Two unequal rooms joined by one door

The hard box 0 < x < 3, 0 < y < 3 has a thin hard wall at x = 2, open for 0 < y < 2. Bound the lowest levels of the continuum −∇².

Bounds, including those on the lowest level's shift, are rounded outwards (lower ones down, upper ones up). Gaps, percentages and the shift come from the printed numbers.

Without the wall, the first levels are 2π²/9 = 2.193 and 5π²/9 = 5.483. With the door shut, the first is 13π²/36 = 3.56402. At energy E, the mode sin qy with q = mπ/3 has κ = √(q² − E), and with unit value at the wall and zero at both ends, its slope drops there by D = κ(coth 2κ + coth κ).

Weinstein's method lowers the levels by relaxing ψ = 0 on the wall to the single condition ∫gψ dy = 0. Take g = 6 on (2, 2.25) and 1 on (2.25, 3), so that G = ∫g sin qy dy = [6 cos(2q) − 5 cos(9q/4) − cos(3q)]/q. At E = 2.62:

m | κ | D | G | G²/D ≤
1 | 1.23425i | −1.116 | 1.4663 | −1.926
2 | 1.3291 | 2.872 | −1.910 | 1.271
3 | 2.6925 | 5.410 | 1.103 | 0.225
4 | 3.8634 | 7.730 | 0.239 | 0.008
5 | 4.980 | 9.960 | −1.057 | 0.113
6 | 6.071 | 12.14 | 0.796 | 0.053
7 | 7.149 | 14.30 | 0.209 | 0.004
8 | 8.220 | 16.44 | −1.074 | 0.071
9 | 9.285 | 18.57 | 1.118 | 0.068
10 | 10.346 | 20.69 | −0.382 | 0.008

The later terms add at most 0.084, for a total of at most −0.021. A negative total means that the constraint removes the one level below E, so λ₁ ≥ 2.62. From above, let ψ solve −∇²ψ = Eψ in each room. Across the door it is piecewise linear, with 0 at the ends and 1 at 1 and 1 at 1.5. Its transform is F = [sin(q) + 2 sin(3q/2) − 2 sin(2q)]/q². At E = 2.72:

m | κ | D | F | F²D ≤
1 | 1.27412i | −1.500 | 1.034 | −1.603
2 | 1.291 | 2.808 | 0.5923 | 0.986
3 | 2.6739 | 5.373 | −0.2026 | 0.221
4 | 3.8504 | 7.704 | −0.148 | 0.169
5 | 4.9695 | 9.939 | 0.1045 | 0.109
7 | 7.142 | 14.28 | −0.053 | 0.041
8 | 8.214 | 16.43 | 0.037 | 0.023
9 | 9.279 | 18.56 | 0.023 | 0.010
10 | 10.34 | 20.68 | −0.024 | 0.012
11 | 11.40 | 22.80 | −0.009 | 0.002

The modes that the table skips have F = 0. The later terms add at most 0.026, for a total of at most −0.004. This has the sign of ∫|∇ψ|² − Eψ², so λ₁ ≤ 2.72. With several functions of each kind the sums become matrices, whose negative eigenvalues count the levels. The first row below starts afresh, with a constant g on each piece of wall and a single hat function in each door, and later rows subdivide these, most finely near the wall's tips.

functions g, ψ | λ₁ | λ₂ | λ₃ | λ₄ | λ₁'s gap/shift | time
1, 1 | 2.53 to 2.82 | 5.48 to 5.60 | 6.66 to 7.27 | 9.7 to 11.0 | 32% | 90 ms
3, 3 | 2.626 to 2.688 | 5.502 to 5.579 | 6.86 to 7.00 | 10.11 to 10.97 | 6.8% | 80 ms
6, 6 | 2.645 to 2.662 | 5.508 to 5.520 | 6.906 to 6.937 | 10.18 to 10.31 | 1.9% | 90 ms
13, 13 | 2.6517 to 2.6532 | 5.509 to 5.512 | 6.918 to 6.922 | 10.20 to 10.22 | 0.16% | 0.2 s

The shift of λ₁ from the shut room is 0.9108 to 0.9124, and the table divides by the first. That is 66% of what removing the wall would give, with 67% of it open.